Weighted clusters for the spin-1/2 Heisenberg model on a modulated body-centred cubic lattice, J = (1, 0.8, 1, 0.4)

Spins 1/2 sit on an infinite body-centred cubic lattice with a periodic pattern of couplings. Its 3D cell has four sites (A1 to A4), and A2(−1,0,0) is A2 shifted by (−1,0,0) cells. Each cell's 16 bonds form four symmetry classes:
class 1, J₁ = 1: A1–A2, A1–A2(−1,0,0), A3–A4, A3–A4(1,0,0) (making chains)
class 2, J₂ = 0.8: A1–A2(0,−1,0), A1–A2(−1,−1,0), A3–A4(0,−1,0), A3–A4(1,−1,0) (making chains)
class 3, J₃ = 1: A1–A3, A1–A3(−1,0,0), A2–A4, A2–A4(1,0,0) (making chains)
class 4, J₄ = 0.4: A1–A4(0,0,1), A1–A4(−1,0,1), A2–A3(0,1,1), A2–A3(−1,1,1) (making chains)
H = Σ J Sᵢ·Sⱼ counts each bond once, with ħ = 1. Bound the ground-state energy per site, e.

Bounds are rounded outwards (lower ones down, upper ones up). Unless stated otherwise, gaps and percentages come from the printed numbers.

Let c₁, c₂, c₃, c₄ be the means of ⟨S·S⟩ over each class. Then e = c₁ + 0.8 c₂ + c₃ + 0.4 c₄. Adding angular momenta shows 2c₁ + 2c₂ + 2c₃ ≥ −2 on a six-arm star (A1, A2, A3, A2(−1,0,0), A2(0,−1,0), A3(−1,0,0), A2(−1,−1,0)), 2c₁ + 2c₃ + 2c₄ ≥ −2 on a six-arm star (A1, A2, A3, A2(−1,0,0), A3(−1,0,0), A4(0,0,1), A4(−1,0,1)) and 2c₁ + 2c₂ + 2c₃ + 2c₄ ≥ −5/2 on an eight-arm star. Multiplying by 0.3, 0.1 and 0.1 and summing gives e ≥ −1.0500.

Any state bounds e from above. These repeat a unit along the given cell vectors, perhaps with commuting or disjoint gates on top, so that interval arithmetic can evaluate them on the infinite lattice.
optimized unit | repeated by | e ≤
eight unentangled spins | (1,0,0) (1,−1,−2) (0,1,0) | −0.8 + 10⁻⁶
eight spins with 32 commuting gates exp(−iθSᶻSᶻ), one a bond, in local axes | (1,0,0) (1,−1,−2) (0,1,0) | −0.9175
two 12-site clusters | (2,−1,0) (1,1,0) (1,−1,−2) | −0.8784
two 12-site clusters joined by six 4-site gates | (2,−1,0) (1,1,0) (1,−1,−2) | −0.9062

For Anderson's cluster bound, spread one cell's total couplings, 4 for c₁, 3.2 for c₂, 4 for c₃ and 1.6 for c₄, over the matching terms in a cluster, to make an operator W. Averaged over its symmetry copies, ⟨W⟩ = 4e in the ground state, so e ≥ λ/4 for its lowest eigenvalue λ. The weights can be tuned, and other terms added with weights that cancel over equivalent places, since neither changes that average. These are six of 49 clusters tried with tuned weights, each the best trade-off of bound and simplicity in its size range, except III, picked as a weaker contrast:
I, a square with three of its 22 neighbours: A1, A3, A1(1,0,0), A4(0,0,1), A2(0,−1,0), A2(1,0,0), A2(−1,0,0)
II, a square with four of its 22 neighbours: A1, A2, A1(1,0,0), A2(0,−1,0), A3, A4(0,0,1), A2(1,0,0), A2(−1,0,0)
III, a square with four of its 20 neighbours: A1, A3, A4(0,−1,0), A2(0,−1,0), A4(0,0,1), A2(0,−1,−1), A3(−1,0,1), A1(1,−1,−1)
IV, A1 with its eight neighbours and two further sites: A1, A2, A2(−1,0,0), A3(−1,1,1), A4, A3, A3(−1,0,0), A4(0,0,1), A4(−1,0,1), A2(0,−1,0), A2(−1,−1,0)
V, A1 with its eight neighbours and three further sites: A1, A2(0,−1,0), A2(−1,−1,0), A3(−1,0,1), A4(0,0,1), A4(−1,0,1), A2, A2(−1,0,0), A3(−1,1,1), A3, A3(−1,0,0), A4
VI, a square with twelve of its 20 neighbours: A1, A2, A4, A3, A1(1,0,0), A2(−1,0,0), A3(−1,0,0), A4(1,0,0), A1(0,1,0), A2(0,−1,0), A3(0,1,0), A4(0,−1,0), A4(0,0,1), A1(1,0,−1), A2(0,−1,−1), A3(−1,1,1)

The table has certified lower bounds on e, with the number of free weights in brackets. The gap is from a row's best bound to the best trial state's energy, relative to that energy's magnitude, 0.9175.
cluster | sites | bonds by class | equal weights | tuned weights | added pair terms | added four-site terms | gap | seconds
I | 7 | 2+2+2+2 | −1.2225 | none free | none free | none free | 33% | <0.1
II | 8 | 4+2+2+2 | −1.1463 | −1.1459 (1) | −1.1432 (3) | none free | 25% | 0.2
III | 8 | 2+2+2+4 | −1.6707 | none free | none free | none free | 82% | 0.1
IV | 11 | 4+4+4+4 | −1.1016 | −1.0186 (4) | −1.0131 (13) | −1.0131 (48) | 10% | 1
V | 12 | 6+4+4+6 | −1.1343 | −1.0178 (6) | −1.0116 (17) | not run | 10% | 0.9
VI | 16 | 6+10+8+8 | −1.1343 | −1.0551 (6) | −1.0456 (10) | not run | 14% | 21
On V, tuned weights close 54% of the gap from −1.1343 and added pair terms 2.9%. The 7 sites of I beat the 8 of III by 0.4482.

Number the sites of IV from 1 to 11. Each row's terms share its weight evenly.
for | terms | equal weight | mean in a ground state of that W | tuned weight
c₁ | 1–2, 1–3 | 2 | −0.334 | 3.8
c₁ | 5–6, 5–7 | 2 | −0.379 | 0.2
c₂ | 1–10, 1–11 | 1.6 | −0.297 | 3.2
c₂ | 4–8, 4–9 | 1.6 | −0.459 | 0
c₃ | 1–6, 1–7 | 2 | −0.337 | 3.8
c₃ | 2–5, 3–5 | 2 | −0.366 | 0.2
c₄ | 1–8, 1–9 | 0.8 | −0.218 | 1.6
c₄ | 2–4, 3–4 | 0.8 | −0.238 | 0
Equal weights let c₂ be −0.459 on 4–8 but −0.297 on the equivalent 1–10. Tuning gives these two terms the weights 0 and 1.6, and both means become −0.308 in a mixture of the tuned W's lowest states. For total Sᶻ = 3/2, 5/2, 7/2, 9/2, 11/2, W's lowest levels are −4.0753, −4.0753, −4.0753, −3.8498, 3.2000, and no other sector goes below the least of them. With these rounded weights, interval Cholesky factorization proves W ≥ −4.0753, so e ≥ −1.0189. The table's −1.0186 comes from a separate certificate, with the weights tuned to seven decimals.

That optimum still tells apart operators that the lattice makes equivalent. Added terms equalize the sets (a), (b) and (c) in turn, each the best of up to four tried, using four of the nine further free weights.
set | added terms | mean just before its turn | weight
(a) | S·S on 1–4 | 0.206 | −1.277
(a) | S·S on 2–8, 3–9 | 0.242 | 0.182
(a) | S·S on 8–10, 9–11 | 0.247 | 1.095
(b) | S·S on 4–6, 4–7 | −0.325 | −0.257
(b) | S·S on 5–8, 5–9 | −0.262 | 0.257
(c) | S·S on 1–5 | 0.246 | −1.769
(c) | S·S on 2–6, 3–7 | 0.249 | 1.769
The eight earlier weights are now 3.728, 0.272, 3.19, 0.01, 3.717, 0.283, 1.912, −0.312. With this rounding, W ≥ −4.0545, so e ≥ −1.0137, a gain of 0.0052. With unrounded weights, the three steps bring 68.4%, 18.1% and 13.5% of the gain. The table's −1.0131 comes from a separate certificate, with all 13 free weights tuned to seven decimals.

The best lower bound is the table's entry for V with added pair terms, whose certificate isn't printed. So −1.0116 ≤ e ≤ −0.9175, which is 0.1175 to 0.2116 below the unentangled state's −0.8. Quantum Monte Carlo on 1152 sites at temperature 1/40 gives an uncertified −0.9362 ± 0.0003, 80% of the way from the lower bound to the upper.
uncertified mean | optimum of cluster V | best trial state | difference × coefficient in e
c₁ | −0.3271 | −0.2990 | 0.0281
c₂ | −0.3121 | −0.2780 | 0.0273
c₃ | −0.3280 | −0.2990 | 0.0290
c₄ | −0.2670 | −0.2429 | 0.0096
The last column adds up to 0.0940, which differs from cluster V's gap of 0.0941 owing to rounding.

Retuning cluster V, without added terms, at other values of J₄ gives these bounds, beside its uncertified means:
J₄ | e ≥ | c₁ | c₂ | c₃ | c₄
−0.2 | −0.9806 | −0.34 | −0.31 | −0.35 | 0.23
0 | −0.9356 | −0.34 | −0.31 | −0.34 | 0.16
0.2 | −0.9721 | −0.34 | −0.31 | −0.34 | −0.21
0.6 | −1.0701 | −0.33 | −0.30 | −0.33 | −0.28
0.8 | −1.1276 | −0.32 | −0.30 | −0.33 | −0.30
1.2 | −1.2548 | −0.31 | −0.29 | −0.31 | −0.34
Used as a trial state at another J₄, the original ground state has energy e + (c₄)(J₄ − 0.4), which can't be below that row's bound. Since e ≤ −0.9175, J₄ = 1.2 gives c₄ ≥ (−1.2548 + 0.9175)/0.8 ≥ −0.422 and J₄ = 0 gives c₄ ≤ (−0.9356 + 0.9175)/(−0.4) ≤ 0.046.